Eight impenetrable particles of unequal masses

Point particles of masses 3, 3, 3, 4, 2, 2, 2 and 4 keep that order in a hard box of length 1. H = −Σ(1/mᵢ)∂ᵢ², and ψ vanishes at every contact, so this is a billiard in an 8-simplex. Bound its ground energy E, in units of π².

Bounds are rounded outwards (lower ones down, upper ones up). Percentages come from the printed bounds.

Equal masses m are free fermions with E = 204/m, and adding mass lowers E, so 51 ≤ E ≤ 102.

Let s₀, …, s₈ be the gaps. Their product φ is positive, and its local energy Hφ/φ, whose minimum is a lower bound (Barta), is 2/(3s₀s₁) + 2/(3s₁s₂) + 2/(3s₂s₃) + 1/(2s₃s₄) + 1/(s₄s₅) + 1/(s₅s₆) + 1/(s₆s₇) + 1/(2s₇s₈). Apply AM–GM with the weights (8, 5, 6, 5, 7, 7, 7, 7)/52. The resulting monomial is least at s = (8, 13, 11, 11, 12, 14, 14, 14, 7)/104, so π²E ≥ 8×52³/(7⁷·8⁸·11²²·12¹²·13¹³·14⁶³·15⁵·18⁶·20⁵·24⁸·28⁷)^(1/52), or E ≥ 45.41.

Dropping the kinetic energy of every (k + 1)-th particle turns it into a wall that may stand anywhere. A block between walls costs e/length², and by Hölder the blocks together cost at least (Σ∛e)³. Unequal blocks are triangles and tetrahedra, certified by finite elements. Their e and all cube roots are rounded down.

k | frozen particles | blocks' masses and e | cost
1 | 1, 3, 5, 7 | (3) 1/3; (4) 1/4; (2) 1/2; (4) 1/4 | (0.693 + 0.629 + 0.793 + 0.629)³ ≥ 20.66
1 | 2, 4, 6, 8 | (3) 1/3; (3) 1/3; (2) 1/2; (2) 1/2 | (0.693 + 0.693 + 0.793 + 0.793)³ ≥ 26.25
2 | 1, 4, 7 | (3, 3) 5/3; (2, 2) 5/2; (4) 1/4 | (1.185 + 1.357 + 0.629)³ ≥ 31.88
2 | 2, 5, 8 | (3) 1/3; (3, 4) 1.450; (2, 2) 5/2 | (0.693 + 1.131 + 1.357)³ ≥ 32.18
2 | 3, 6 | (3, 3) 5/3; (4, 2) 1.821; (2, 4) 1.821 | (1.185 + 1.221 + 1.221)³ ≥ 47.71
3 | 1, 5 | (3, 3, 4) 4.237; (2, 2, 4) 5.629 | (1.618 + 1.778)³ ≥ 39.16
3 | 2, 6 | (3) 1/3; (3, 4, 2) 5.043; (2, 4) 1.821 | (0.693 + 1.714 + 1.221)³ ≥ 47.75
3 | 3, 7 | (3, 3) 5/3; (4, 2, 2) 5.629; (4) 1/4 | (1.185 + 1.778 + 0.629)³ ≥ 46.34
3 | 4, 8 | (3, 3, 3) 14/3; (2, 2, 2) 7 | (1.671 + 1.912)³ ≥ 45.99

Each particle moves in k of its k + 1 rows, so E ≥ 20.66 + 26.25 ≥ 46.91, E ≥ (31.88 + 32.18 + 47.71)/2 ≥ 55.88 and E ≥ (39.16 + 47.75 + 46.34 + 45.99)/3 ≥ 59.74. From above, try Πsᵃ, with a power a for each gap.

gap | adjacent Σ1/m | a | Σ(1/m)/(2a − 1) | mean s
s₀ | 1/3 | 5/4 | 2/9 | 3.5/35.5 = 0.099
s₁ | 1/3 + 1/3 = 2/3 | 3/2 | 1/3 | 4/35.5 = 0.113
s₂ | 1/3 + 1/3 = 2/3 | 3/2 | 1/3 | 4/35.5 = 0.113
s₃ | 1/3 + 1/4 = 7/12 | 3/2 | 7/24 | 4/35.5 = 0.113
s₄ | 1/4 + 1/2 = 3/4 | 3/2 | 3/8 | 4/35.5 = 0.113
s₅ | 1/2 + 1/2 = 1 | 7/4 | 2/5 | 4.5/35.5 = 0.127
s₆ | 1/2 + 1/2 = 1 | 7/4 | 2/5 | 4.5/35.5 = 0.127
s₇ | 1/2 + 1/4 = 3/4 | 3/2 | 3/8 | 4/35.5 = 0.113
s₈ | 1/4 | 1 | 1/4 | 3/35.5 = 0.085

With Σ(2a + 1) = 35.5 and the fourth column's sum, Dirichlet's integral gives π²E ≤ 34.5×33.5×(1073/360)/4. A polynomial factor improves on it:

degree | terms | E ≤ | excess over 59.74 | time
0 | 1 | 87.26 | 46% | 6 ms
1 | 9 | 86.72 | 45% | 6 ms
2 | 45 | 80.57 | 35% | 10 ms
3 | 165 | 78.93 | 32% | 50 ms

So 59.74 ≤ E ≤ 78.93, where the lower bound is that of k = 3. The last trial state has the mean gaps (0.089, 0.111, 0.112, 0.109, 0.118, 0.131, 0.131, 0.117, 0.082).